The valence population of Ge in HGeN from density matrices under an energy cap

HGeN is linear, in the order H–Ge–N along z. It has Ge–H = 1.53 Å and Ge–N = 1.64 Å. Ĥ is the Coulomb Hamiltonian of 10 electrons (30 more are frozen) in 9 orbitals: 8σ² 9σ² 10σ² 4π⁴ of Hartree–Fock (RHF) in cc-pVDZ, and the 4 virtual combinations closest to the STO-3G space. Its rounded integrals define a finite-basis problem, not the continuum one. Energies are in mEh, with totals counted from E(RHF) = −2130.198 Eh. The Fock levels are 8σ −1010 (70% on N), 9σ −674 (55% on Ge), 10σ −447 (68% on N), 4π −359 (62% on N), 11σ 151 (39% on Ge), 5π 168 (62% on Ge) and 12σ 726 (58% on Ge). Percentages are uncertified weights of orbitals on atoms and, below, of vectors in excitations i → a of the RHF determinant (only the largest are listed).

ψ is the lowest of 1436 ¹A₁ states (in C₂v), and A is the valence population of Ge, the number of electrons in its atomic orbitals. Operators are projected on these states. Atomic orbitals are the valence STO-3G functions, projected on the active orbitals and Löwdin-orthogonalized. Enclose ⟨A⟩ in ψ by semidefinite programs over the 570 elements of the one- and two-electron density matrices, given the electron number N, the spin S and an upper bound U on the energy. Bounds are rounded outwards. Widths are taken from the printed bounds; other table entries, intermediate steps and diagnostics use unrounded values.

The one-electron matrix of A has the rounded eigenvalues 0 (×5), 1 (×4). Filling the unrounded ones from either end with 5 pairs gives A₋ = 0 ≤ A ≤ A₊ = 8. Shell by shell, RHF gives 2×0.2877 (8σ) + 2×0.5476 (9σ) + 2×0.2000 (10σ) + 4×0.3796 (4π) ≈ 3.589. Every state has ⟨O†O⟩ ≥ 0 for O ~ aa (D), a†a† (Q) and a†a (G), and ⟨O†O + OO†⟩ ≥ 0 for aaa (T1) and a†aa (T2). For O ~ a†a that keep its spin and spatial symmetry, the eigenstate ψ also obeys 12 Brillouin equations ⟨[Ĥ, O]⟩ = 0 (B) and, being the lowest, stability, ⟨[O†, [Ĥ, O]]⟩ ≥ 0 (St). So ⟨A⟩ lies between the extremes of A over all density matrices that pass these tests and have ⟨Ĥ⟩ ≤ U; no gap is needed. With U = −158.82, from full CI, verified dual solutions give these intervals, whose widths are in units of 0.0773, the distance from RHF's 3.5891 to the uncertified true 3.6664:
conditions | largest block | seconds | energy ≥ | ⟨A⟩ | width
D and occupations ≤ 2 | 21 | 0.79 | −5709 | [A₋, 7.50] | 97
DQ | 21 | 0.91 | −1409 | [2.26, 5.91] | 47
DQG | 33 | 2.6 | −182 | [3.31, 4.05] | 9.6
DQG + B | 33 | 2.4 | −182 | [3.58, 3.80] | 2.8
DQG + T1 + T2 | 245 | 92 | −160.8 | [3.56, 3.78] | 2.8
DQG + T1 + T2 + B | 245 | 92 | −160.8 | [3.642, 3.696] | 0.70

B removes 70% of the DQG width. It cannot raise the energy bound, since the relaxed set is closed under orbital rotations. T1 and T2 take the distance from that bound to U from 23.18 to 1.98, for which a square-root law predicts a width of 0.74×√(1.98/23.18) ≈ 0.22; it is 0.22. Keeping occupations between 0 and 2, DQG + B gives [3.56, 3.81] without D, [3.51, 3.90] without Q and [2.93, 5.58] without G.

On states of this N and S, with the squares O†O sorted by O's spin, the DQG certificates read, with rounded multipliers, A − 3.31 ⪰ 0.00795(U − Ĥ) + squares, whose mean in ψ includes 57% from singlet G, 17% from singlet Q and 13% from triplet G; and 4.05 − A ⪰ 0.00794(U − Ĥ) + squares, whose mean in ψ includes 56% from singlet G, 19% from singlet Q and 12% from triplet G. DQG's extreme one-electron density matrices (uncertified) differ most in:
element | of A | at the minimum | in ψ | at the maximum
4π–5π | 0.485 | −0.096 | 0.023 | 0.131
9σ–11σ | 0.414 | −0.061 | 0.034 | 0.160
10σ–11σ | 0.114 | 0.097 | 0.019 | −0.032
9σ–12σ | 0.247 | −0.050 | −0.012 | 0.020
The minimum has |⟨[Ĥ, O]⟩| = 210 for the rotation of 4π into 5π, and a violated doublet T2 condition, led by a†(9σ) a(9σ) a(5π). The maximum has |⟨[Ĥ, O]⟩| = 220 for the rotation of 4π into 5π, and a violated doublet T2 condition, led by a†(9σ) a(9σ) a(5π).

Looser caps give these intervals, beside the extremes over genuine states under the same cap:
cap U | all ¹A₁ states (uncertified) | DQG | DQG + B | DQG + B + St
none | – | [A₋, A₊] | [1.27, 7.88] | [2.56, 5.75]
0 (RHF) | [2.69, 4.64] | [2.64, 4.72] | [3.33, 4.09] | [3.33, 4.09]
−139.1 (CISD) | [3.32, 4.01] | [3.17, 4.19] | [3.54, 3.84] | [3.54, 3.84]
−158.82 (full CI) | [3.658, 3.674] | [3.31, 4.05] | [3.58, 3.80] | [3.58, 3.80]

Under the RHF and CISD caps, DQG + B gives a narrower interval than perfect knowledge of which density matrices belong to states would. With no cap, B and St leave 40% of DQG's interval, and B alone 83%. The RHF value, 3.5891, is first excluded by DQG + T1 + T2 + B, and that proves that correlation in this space raises ⟨A⟩ by 0.052 to 0.107. The net charge on Ge, 4 − ⟨A⟩, lies in [0.304, 0.358].